Temple and Lehmann bounds for a charge screened by a Gaussian cloud in the s wave

In the continuum in three dimensions, H = −½∇² + V(r) in atomic units, with V(r) = −erfc(0.5r)/r. Bound the lowest level E with ℓ = 0, using N-term polynomials in r times r e^(−0.8r) or in r² times r e^(−0.07r²) as reduced radial functions. Errors are relative to the binding energy.

Bounds are rounded outwards (lower ones down, upper ones up). Errors and the gap come from the printed numbers.

Temple's bound, E ≥ ⟨H⟩ − σ²/(ρ − ⟨H⟩) with σ² = ⟨H²⟩ − ⟨H⟩², follows from (H − E)(H − ρ) ≥ 0. It needs a ρ above ⟨H⟩ and no higher than the rest of this sector's spectrum. Bargmann's limit on the number of levels, ∫ r max(−V, 0) dr/0.5 ≈ 2.257, doesn't exclude a second one, but a validated node count does, so ρ = 0. For reference, node counting gives −0.0510727082 < E < −0.0510727081. The tables give the N-term Ritz upper bound, that state's variance and Temple bound, and Lehmann's lower bound. Brackets give errors from the middle of the node count's interval.

For u = r e^(−0.8r), Hu/u = 0.8/r − 0.32 − erfc(0.5r)/r. ⟨1/r⟩ = 4/5 = 0.8 and ⟨erfc(0.5r)/r⟩ ≈ 0.3640957, so ⟨H⟩ ≈ −0.0440957. The square is 0.64/r² − 0.512/r + 0.1024 − 1.6 erfc(0.5r)/r² + 0.64 erfc(0.5r)/r + erfc²(0.5r)/r², so ⟨H²⟩ ≈ 0.8192000 − 0.4096000 + 0.1024000 − 1.4214083 + 0.2330213 + 0.6956507 ≈ 0.0192637 and σ² ≈ 0.017319. Temple subtracts 0.017319/0.044096 ≈ 0.3928.
With u normalized and ru added, the matrices of 1, H and H² are S ≈ [[1, 1.875], [1.875, 4.6875]], H ≈ [[−0.0440957, −0.083534], [−0.083534, 0.183867]] and G ≈ [[0.0192637, 0.0972204], [0.0972204, 0.635946]]. From the unrounded entries, Ritz's equation is λ² − 0.247826λ − 0.0128731 ≈ 0. Lehmann's bound, the best Temple bound in the span, is the root below ρ of det(G − ρH − λ(H − ρS)), here λ² − 0.547413λ − 0.185530 ≈ 0.
N | Ritz | its σ² | its Temple bound | Lehmann
1 | −0.04409 (14%) | 0.0173 | −0.437 (756%) | −0.437 (756%)
2 | −0.044097 (14%) | 0.01759 | −0.443 (767%) | −0.237 (364%)
3 | −0.05092 (0.30%) | 0.0000323 | −0.05156 (0.95%) | −0.05155 (0.93%)
4 | −0.05095 (0.24%) | 0.000215 | −0.0552 (8.1%) | −0.05135 (0.54%)
6 | −0.0510709 (0.0035%) | 8.17×10⁻⁷ | −0.051087 (0.028%) | −0.051087 (0.028%)
8 | −0.051072668 (0.000079%) | 3.52×10⁻⁸ | −0.05107336 (0.0013%) | −0.05107301 (0.00059%)
At N = 8 (1 s), the Ritz state's innermost 1% of probability carries 61% of σ², and its outermost 1% carries 14%.

For u = r e^(−0.07r²), Hu/u = 0.21 − 0.0098r² − erfc(0.5r)/r. ⟨r²⟩ = 75/7 ≈ 10.714286 and ⟨erfc(0.5r)/r⟩ ≈ 0.084169632, so ⟨H⟩ ≈ 0.0208304. The square is 0.0441 − 0.004116r² + 0.00009604r⁴ − 0.42 erfc(0.5r)/r + 0.0196r erfc(0.5r) + erfc²(0.5r)/r², so ⟨H²⟩ ≈ 0.044100 − 0.044100 + 0.018375 − 0.035351 + 0.003290 + 0.073067 ≈ 0.05938 and σ² ≈ 0.05895. As ⟨H⟩ isn't below ρ, there is no lower bound yet.
Adding r²u gives S ≈ [[1, 10.7143], [10.7143, 191.327]], H ≈ [[0.0208304, 0.207162], [0.207162, 14.0013]] and G ≈ [[0.0593799, 0.115634], [0.115634, 3.95681]]. From the unrounded entries, Ritz's equation is λ² − 0.177021λ + 0.00325015 ≈ 0.
N | Ritz | its σ² | its Temple bound | Lehmann
1 | 0.0209 (141%) | 0.0589 | none | none
2 | 0.0209 (141%) | 0.0573 | none | none
3 | −0.002035 (96%) | 0.06559 | −32.3 (63100%) | −31.6 (61800%)
4 | −0.00302 (94%) | 0.0756 | −25.1 (49000%) | −24.1 (47100%)
6 | −0.01353 (74%) | 0.0949 | −7.03 (13700%) | −5.70 (11100%)
8 | −0.02012 (61%) | 0.1118 | −5.58 (10800%) | −4.01 (7750%)
At N = 8 (1.3 s), the Ritz state's innermost 1% of probability carries 79% of σ², and its outermost 1% carries under 1%.

With ρ = 0, the tables give at best −0.05107301 ≤ E ≤ −0.051072668, a gap of 0.00067%.